Solvable potentials from below for a three-term power-law potential in three dimensions

(a) A particle in three dimensions has H = −∇² + V with V = r³/2 + r²/2 − 1/r (ħ²/2m = 1). E₀ < E₁ < … are its levels among radial states. Bound the first levels from below, each by its own solvable potential, and enclose the spacing E₁ − E₀.
(b) As in (a), with V = 9r³ + r²/2 − 1/r.

Bounds are rounded outwards (lower ones down, upper ones up). Percentages and bounds on E₁ − E₀ come from the rounded numbers as printed.

(a) Here ∇²ψ = ψ″ + 2ψ′/r, with weight r².

By the min–max principle, V ≥ V₀ + C everywhere puts each level at least C above the matching level of V₀. The best V₀ can differ for each n.

Level n = 0. The isotonic potential V₀ = 169r²/100 − 611/(3600r²) has levels eₙ = (13/10)(4n + 77/30). Since
  r²(V − V₀ + 161/100) = r⁵/2 − 119r⁴/100 + 161r²/100 − r + 611/3600 = (r − 3/8)²[(r − 3/2)²(r/2 + 37/200) + (1/2)(r − 801/640)² + 1011/163840] + r²/128 + 13r/204800 + 167/921600 ≥ 0
min–max gives E₀ ≥ 1001/300 − 161/100 = 259/150.

Level n = 1. The isotonic potential V₀ = 121r²/64 − 135/(1024r²) has levels eₙ = (11/8)(4n + 43/16). Since
  r²(V − V₀ + 17/8) = r⁵/2 − 89r⁴/64 + 17r²/8 − r + 135/1024 = (r − 1/4)²[(r − 7/4)²(r/2 + 39/64) + 645/27136] + (75/13568)(r − 63/40)² ≥ 0
min–max gives E₁ ≥ 1177/128 − 17/8 = 905/128.

Level n = 2. The isotonic potential V₀ = 529r²/256 − 7/(64r²) has levels eₙ = (23/16)(4n + 11/4). Since
  r²(V − V₀ + 14/5) = r⁵/2 − 401r⁴/256 + 14r²/5 − r + 7/64 = (r − 1/5)²[(r − 2)²(r/2 + 791/1280) + (1/64)(r − 303/100)² + 8131/640000] + 591r/8000 + 3403/800000 ≥ 0
min–max gives E₂ ≥ 989/64 − 14/5 = 4049/320.

Upper bounds. The eigenvalues of H on any two-dimensional subspace, its Ritz values, lie above E₀ and E₁ in turn. Take φ = r^(3/2) e^(−3r) and the orthogonal χ = (r − 1)φ. Matrix elements are taken as (g, Hh) = ∫(g′h′ + Vgh). Averaging over the normalized φ², ⟨rⁿ⁺¹⟩/⟨rⁿ⟩ = (n + 6)/6, so ⟨1/r²⟩ = 9/5, ⟨1/r⟩ = 6/5, ⟨r⟩ = 1, ⟨r²⟩ = 7/6, ⟨r³⟩ = 14/9, ⟨r⁴⟩ = 7/3 and ⟨r⁵⟩ = 35/9. Then
  (φ, Hφ) = ⟨r³/2 + r²/2 + 9 − 10/r + 9/(4r²)⟩ = 7/9 + 7/12 + 9 − 12 + 81/20 = 217/90
  (φ, Hχ) = ⟨r⁴/2 − r²/2 + 9r − 22 + 55/(4r) − 9/(4r²)⟩ = 7/6 − 7/12 + 9 − 22 + 33/2 − 81/20 = 1/30
  (χ, Hχ) = ⟨r⁵/2 − r⁴/2 − r³/2 + 19r²/2 − 34r + 165/4 − 35/(2r) + 9/(4r²)⟩ = 35/18 − 7/6 − 7/9 + 133/12 − 34 + 165/4 − 21 + 81/20 = 83/60
  ‖χ‖² = ⟨r² − 2r + 1⟩ = 7/6 − 2 + 1 = 1/6
The Ritz values solve (E − 217/90)(E − 83/10) = 1/150, so E₀ ≤ 241/45 − √((53/18)² + 1/150) < 2.41 and E₁ ≤ 241/45 + √((53/18)² + 1/150) < 8.31.

So 1.72 ≤ E₀ ≤ 2.41 and 7.07 ≤ E₁ ≤ 8.31, which gives 4.66 ≤ E₁ − E₀ ≤ 6.59. Numerically (not certified) the levels are 1.963, 7.396 and 13.273, so the lower bounds 1.72, 7.07 and 12.65 miss by 4.5%, 6.0% and 11% of the first spacing.

(b) Level n = 0. The isotonic potential V₀ = 169r²/16 − 9/(100r²) has levels eₙ = (13/4)(4n + 14/5). Since
  r²(V − V₀ + 25/8) = 9r⁵ − 161r⁴/16 + 25r²/8 − r + 9/100 = (r − 1/5)²[9r(r − 2/3)² + (443/80)(r − 1389/2215)² + 1547/55375] + 89/50000 ≥ 0
min–max gives E₀ ≥ 91/10 − 25/8 = 239/40.

Level n = 1. The isotonic potential V₀ = 361r²/25 − 141/(2500r²) has levels eₙ = (19/5)(4n + 72/25). Since
  r²(V − V₀ + 6) = 9r⁵ − 697r⁴/50 + 6r² − r + 141/2500 = (r − 1)²[(88/25)(r − 1/8)² + 9r³ + 27r²/50] + (1/8)(r − 1/25)² + 3/2500 ≥ 0
min–max gives E₁ ≥ 3268/125 − 6 = 2518/125.

Level n = 2. The isotonic potential V₀ = 16r² − 19/(400r²) has levels eₙ = 4(4n + 29/10). Since
  r²(V − V₀ + 31/4) = 9r⁵ − 31r⁴/2 + 31r²/4 − r + 19/400 = (r − 9/8)²[(2025/512)(r − 4/45)² + 9r³ + 407r²/512] + (1/8)(r − 1/4)² + 93r/4096 + 7/51200 ≥ 0
min–max gives E₂ ≥ 218/5 − 31/4 = 717/20.

Upper bounds. Take φ = r^(3/2) e^(−5r) and the orthogonal χ = (r − 3/5)φ. Averaging over the normalized φ², ⟨rⁿ⁺¹⟩/⟨rⁿ⟩ = (n + 6)/10, so ⟨1/r²⟩ = 5, ⟨1/r⟩ = 2, ⟨r⟩ = 3/5, ⟨r²⟩ = 21/50, ⟨r³⟩ = 42/125, ⟨r⁴⟩ = 189/625 and ⟨r⁵⟩ = 189/625. Then
  (φ, Hφ) = ⟨9r³ + r²/2 + 25 − 16/r + 9/(4r²)⟩ = 378/125 + 21/100 + 25 − 32 + 45/4 = 1871/250
  (φ, Hχ) = ⟨9r⁴ − 49r³/10 − 3r²/10 + 25r − 36 + 267/(20r) − 27/(20r²)⟩ = 1701/625 − 1029/625 − 63/500 + 15 − 36 + 267/10 − 27/4 = −63/625
  (χ, Hχ) = ⟨9r⁵ − 103r⁴/10 + 66r³/25 + 1259r²/50 − 56r + 809/20 − 513/(50r) + 81/(100r²)⟩ = 1701/625 − 19467/6250 + 2772/3125 + 26439/2500 − 168/5 + 809/20 − 513/25 + 81/20 = 18119/12500
  ‖χ‖² = ⟨r² − 6r/5 + 9/25⟩ = 21/50 − 18/25 + 9/25 = 3/50
The Ritz values solve (E − 1871/250)(E − 18119/750) = 2646/15625, so E₀ ≤ 5933/375 − √((6253/750)² + 2646/15625) < 7.48 and E₁ ≤ 5933/375 + √((6253/750)² + 2646/15625) < 24.17.

So 5.97 ≤ E₀ ≤ 7.48 and 20.14 ≤ E₁ ≤ 24.17, which gives 12.66 ≤ E₁ − E₀ ≤ 18.20. Numerically (not certified) the levels are 6.425, 21.448 and 38.259, so the lower bounds 5.97, 20.14 and 35.85 miss by 3.0%, 8.7% and 16% of the first spacing.